Ground-state bootstrap of a loop of three Josephson junctions

Superconducting islands 1 and 2 and the ground, 0, are joined by the junctions 1–0 (area 0.5), 1–2 (two pairs at a time) and 2–0. A junction of the default area, 1, has capacitance C and Josephson energy 1, in units of e²/2C. A further capacitance C joins each of 1–0 and 2–0. H = 4nᵀc⁻¹n + V, where c is the capacitance matrix in units of C, nⱼ = −i ∂/∂φⱼ counts Cooper pairs, with no cut-off, and
  V = −0.5 cos φ₁ − cos φ₂ − cos(2φ₁ − 2φ₂).
Bound the ground energy E₀ on both sides.

Bounds, including derived ones, are rounded outwards (lower ones down, upper ones up). Gaps and growth factors come from the printed numbers.

Here c = [2.5, −1; −1, 3], so the charging energy is (24n₁² + 16n₁n₂ + 20n₂²)/13. The ground state is invariant under (φ₁, φ₂) → (−φ₁, −φ₂). For an angle θ, write i[H, θ] = 2κm with [θ, m] = i, and V′ = i[m, V]. The stationarity of m sin tθ is the recursion 2κt⟨m cos tθ m⟩ = ⟨V′ sin tθ⟩ − ½κt³⟨cos tθ⟩. For instance, at t = 1:
  θ = 2φ₁ − 2φ₂: κ = 112/13, m = (4n₁ − 3n₂)/14, V′ = (2 sin φ₁ − 3 sin φ₂ + 14 sin(2φ₁ − 2φ₂))/14
    ⟨m cos θ m⟩ = (182 + 39⟨cos(2φ₁ − φ₂)⟩ + 26⟨cos(φ₁ − 2φ₂)⟩ − 1568⟨cos(2φ₁ − 2φ₂)⟩ − 26⟨cos(3φ₁ − 2φ₂)⟩ − 39⟨cos(2φ₁ − 3φ₂)⟩ − 182⟨cos(4φ₁ − 4φ₂)⟩)/6272
  θ = φ₁: κ = 24/13, m = (3n₁ + n₂)/3, V′ = (3 sin φ₁ + 2 sin φ₂ + 8 sin(2φ₁ − 2φ₂))/6
    ⟨m cos θ m⟩ = (39 − 144⟨cos φ₁⟩ − 39⟨cos 2φ₁⟩ − 26⟨cos(φ₁ + φ₂)⟩ + 26⟨cos(φ₁ − φ₂)⟩ + 104⟨cos(φ₁ − 2φ₂)⟩ − 104⟨cos(3φ₁ − 2φ₂)⟩)/576
  θ = φ₂: κ = 20/13, m = 0.4n₁ + n₂, V′ = 0.2 sin φ₁ + sin φ₂ − 1.2 sin(2φ₁ − 2φ₂)
    ⟨m cos θ m⟩ = (65 − 100⟨cos φ₂⟩ − 13⟨cos(φ₁ + φ₂)⟩ + 13⟨cos(φ₁ − φ₂)⟩ − 65⟨cos 2φ₂⟩ + 78⟨cos(2φ₁ − φ₂)⟩ − 78⟨cos(2φ₁ − 3φ₂)⟩)/400

For a real periodic F, H is the local energy ε = (H exp F)/exp F plus a positive form in the operators ∂ⱼ − ∂ⱼF. Take
  F = 0.23 cos φ₁ + 0.41 cos φ₂ + 0.11 cos(2φ₁ − 2φ₂)
  ∂₁F = −0.23 sin φ₁ − 0.22 sin(2φ₁ − 2φ₂)
  ∂₂F = −0.41 sin φ₂ + 0.22 sin(2φ₁ − 2φ₂)
  ε = (−14967 − 4900 cos φ₁ − 24000 cos φ₂ + 3174 cos 2φ₁ + 3772 cos(φ₁ + φ₂) − 3772 cos(φ₁ − φ₂) + 8405 cos 2φ₂ − 5412 cos(2φ₁ − φ₂) − 4048 cos(φ₁ − 2φ₂) − 3400 cos(2φ₁ − 2φ₂) + 4048 cos(3φ₁ − 2φ₂) + 5412 cos(2φ₁ − 3φ₂) + 3388 cos(4φ₁ − 4φ₂))/65000
A sum of squares proves ε ≥ −0.71, so E₀ ≥ −0.71.

At level L, an operator O combines products of up to L of V's exponentials, and of up to L − 1 with one nⱼ. Every state has ⟨O†O⟩ ≥ 0, and the ground state is stationary and has ⟨O†[H, O]⟩ ≥ 0 too. The least and greatest ⟨H⟩ that they allow bound E₀, by exactly checked semidefinite duals. The gap is from the lower bound to the best trial energy, relative to the energy gained from V, −E₀ ≈ 0.415.

L | operators | lower, from ⟨O†O⟩ alone | lower | upper | gap | seconds
1 | 9 | −0.757 | −0.528 | none | 0.27 | 0.08
2 | 39 | −0.4247 | −0.41576 | 0.702 | 0.0016 | 0.6
3 | 103 | −0.41548 | −0.415076068 | 0.264 | 1.5×10⁻⁷ | 14

Trial states give E₀ ≤ −0.350 (a product state) and E₀ ≤ −0.415076006 (all |nⱼ| ≤ 15). The bootstrap's upper bound can't pass about −0.15, the ground energy with n shifted by (0.5, 0.5), whose commutators are the same. With constraints left out at level 2:

restriction | lower | distance from the best trial energy grows by
no exponential multiplies an nⱼ | −0.428 | ×19
only multiples of one term's angle | −0.4248 | ×14
⟨O†[H, O]⟩ ≥ 0 only at level 1, stationarity kept | −0.4233 | ×12
no new operator uses 2φ₁ − 2φ₂ | −0.428 | ×19
no new operator uses φ₁ | −0.430 | ×22

The constraints bound other means too. The last two columns are uncertified.

mean of | certified at level 2, with ⟨H⟩ ≤ the trial energy | an optimum of ⟨O†O⟩ ≥ 0 at level 1 | product state
cos φ₁ | [0.280, 0.307] | 0.54 | 0.27
cos(2φ₁ − 2φ₂) | [0.1227, 0.1321] | 0.30 | 0.0047
cos φ₂ | [0.502, 0.526] | 0.61 | 0.50
n₁² | [0.070, 0.082] | 0.12 | 0.037
n₁n₂ | [−0.0414, −0.0345] | −0.058 | 0 within 10⁻⁴
n₂² | [0.173, 0.191] | 0.18 | 0.14

O = 0.2 sin φ₁ − sin φ₂ has zero mean, ⟨O[H, O]⟩ ≤ 0.859 and ⟨O²⟩ ≥ 0.436, so E₁ − E₀ ≤ 1.971 (diagonalization gives 1.514). Second-order perturbation theory gives −0.4507, which is provably too low.